Critical couplings of the tail ln(r)/r⁶ outside a hard core in two dimensions, from Birman–Schwinger traces

In the continuum in two dimensions, H = −∇² − g v(r) (ħ = 1, mass ½), with v(r) = ln(r)/r⁶ outside a hard core at r = 1, where the wavefunction vanishes. Bound states with |m| = 1 appear at couplings g₁ < g₂ < …. Bound the first two from the sums Tₙ = Σⱼ gⱼ⁻ⁿ, then repeat for |m| = 2 and for |m| = 3.

Bounds are rounded outwards (lower ones down, upper ones up). Percentages come from the printed numbers.

At zero energy the decaying radial function is f/r, with f″ − f′/r = −g v f and f(∞) = 1. It fits the core when the Jost function D(g) = f(1) vanishes. In f = Σ(−g)ⁿfₙ, with f₀ = 1, the step from v fₙ to fₙ₊₁ turns r^(−p) into r^(2−p)/((p − 2)p). Logarithms follow by differentiating in p. With D = Σ(−g)ⁿdₙ:

v f₀ = ln(r)/r⁶
f₁ = 5/(288r⁴) + ln(r)/(24r⁴)
d₁ = 5/288 ≈ 0.01736111
v f₁ = 5 ln(r)/(288r¹⁰) + ln²(r)/(24r¹⁰)
f₂ = 17/(192000r⁸) + 13 ln(r)/(28800r⁸) + ln²(r)/(1920r⁸)
d₂ = 17/192000 ≈ 0.00008854167
d₃ ≈ 2.129637×10⁻⁷, d₄ ≈ 2.971217×10⁻¹⁰, d₅ ≈ 2.703264×10⁻¹³, d₆ ≈ 1.729659×10⁻¹⁶

Decimals are shown rounded, and later steps use unrounded values. D is the determinant Π(1 − g/gⱼ) of a positive kernel, so T₁ = d₁, T₂ = d₁T₁ − 2d₂, and so on by Newton's identities:

T₂ = 25/82944 − 17/96000 = 1289/10368000 ≈ 0.0001243248
T₃ = 1289/597196800 − 17/11059200 + 508937/796594176000 ≈ 1.260127×10⁻⁶
T₄ ≈ 2.187720×10⁻⁸ − 1.100793×10⁻⁸ + 3.697287×10⁻⁹ − 1.188487×10⁻⁹ ≈ 1.337807×10⁻⁸
T₅ ≈ 1.433545×10⁻¹⁰, T₆ ≈ 1.539353×10⁻¹²

Positivity means Tₙ^(−1/n) < g₁ < Tₙ₋₁/Tₙ. By Bonferroni's inequalities, the first zero of D cut off at order n is a lower bound for odd n and an upper one for even n. A validated node count gives 93.066160 < g₁ < 93.066161, and brackets give each printed bound's relative error, from the middle of that interval.

n | Tₙ^(−1/n) | Tₙ₋₁/Tₙ | zero at order n
1 | 57.6 (38%) | none | 57.6 (38%)
2 | 89.6 (3.7%) | 139.7 (50%) | none
3 | 92.58 (0.52%) | 98.7 (6.1%) | 89.9 (3.4%)
4 | 92.982 (0.090%) | 94.2 (1.2%) | 93.40 (0.36%)
5 | 93.050 (0.017%) | 93.33 (0.28%) | 93.046 (0.022%)
6 | 93.0629 (0.0035%) | 93.127 (0.065%) | 93.06703 (0.00093%)

Four traces also define a 2×2 Ritz problem, (T₁ − gT₂)(T₃ − gT₄) = (T₂ − gT₃)², or g² − 1003.797g + 85257.94 = 0. Its roots G₁ ≈ 93.678 and G₂ ≈ 910.12 give g₁ ≤ 93.68, 1.8 times closer than T₃/T₄, and g₂ ≤ 911. Taking G₂⁻⁴ ≈ 1.46×10⁻¹² out of T₄ raises that trace's bound from 92.9825 to g₁ ≥ 92.9851, which removes 3.1% of its error. Taking G₁⁻² ≈ 0.00011395 out of T₂ gives g₂ ≥ 310, which is 19% below the node count's g₂ ≈ 383.81.

For |m| = 2, the divisor is (p − 2)(p + 2):
v f₀ = ln(r)/r⁶
f₁ = 3/(256r⁴) + ln(r)/(32r⁴)
d₁ = 3/256 = 0.01171875
v f₁ = 3 ln(r)/(256r¹⁰) + ln²(r)/(32r¹⁰)
f₂ = 83/(1769472r⁸) + 19 ln(r)/(73728r⁸) + ln²(r)/(3072r⁸)
d₂ = 83/1769472 ≈ 0.00004690665
d₃ = 1031/10871635968, d₄ ≈ 1.156285×10⁻¹⁰
T₂ = 9/65536 − 83/884736 = 77/1769472 ≈ 0.00004351581
T₃ = 77/150994944 − 83/150994944 + 1031/3623878656 = 887/3623878656 ≈ 2.447654×10⁻⁷
T₄ ≈ 2.8683442×10⁻⁹ − 2.0411806×10⁻⁹ + 1.1113352×10⁻⁹ − 4.625141×10⁻¹⁰ ≈ 1.475985×10⁻⁹
Then g² − 1538.825g + 225703.8 = 0, so 161.34 ≤ g₁ ≤ 164.2 and, from T₂, 394 ≤ g₂ ≤ 1375.

For |m| = 3, the divisor is (p − 2)(p + 4):
v f₀ = ln(r)/r⁶
f₁ = 7/(800r⁴) + ln(r)/(40r⁴)
d₁ = 7/800 = 0.00875
v f₁ = 7 ln(r)/(800r¹⁰) + ln²(r)/(40r¹⁰)
f₂ = 251/(8780800r⁸) + 13 ln(r)/(78400r⁸) + ln²(r)/(4480r⁸)
d₂ = 251/8780800 ≈ 0.00002858509
d₃ ≈ 4.952736×10⁻⁸, d₄ ≈ 5.335520×10⁻¹¹
T₂ = 49/640000 − 251/4390400 = 4257/219520000 ≈ 0.00001939231
T₃ = 4257/25088000000 − 251/1003520000 + 45653/307257753600 ≈ 6.814523×10⁻⁸
T₄ ≈ 5.962708×10⁻¹⁰ − 5.543310×10⁻¹⁰ + 4.333644×10⁻¹⁰ − 2.134208×10⁻¹⁰ ≈ 2.618834×10⁻¹⁰
Then g² − 2231.130g + 506517.7 = 0, so 248.5 ≤ g₁ ≤ 256.6 and, from T₂, 488 ≤ g₂ ≤ 1975.

In these two cases node counts give g₁ ≈ 161.76 and 249.95, and g₂ ≈ 512.72 and 661.94, so g₂/g₁ goes from 4.12 to 3.17 and 2.65. Bargmann's 1/T₁ now falls short of g₁ by 47% and 54%, and T₂^(−1/2) by 6.3% and 9.1%. Since 256.6 < 310, the first |m| = 3 level binds before the second |m| = 1 level.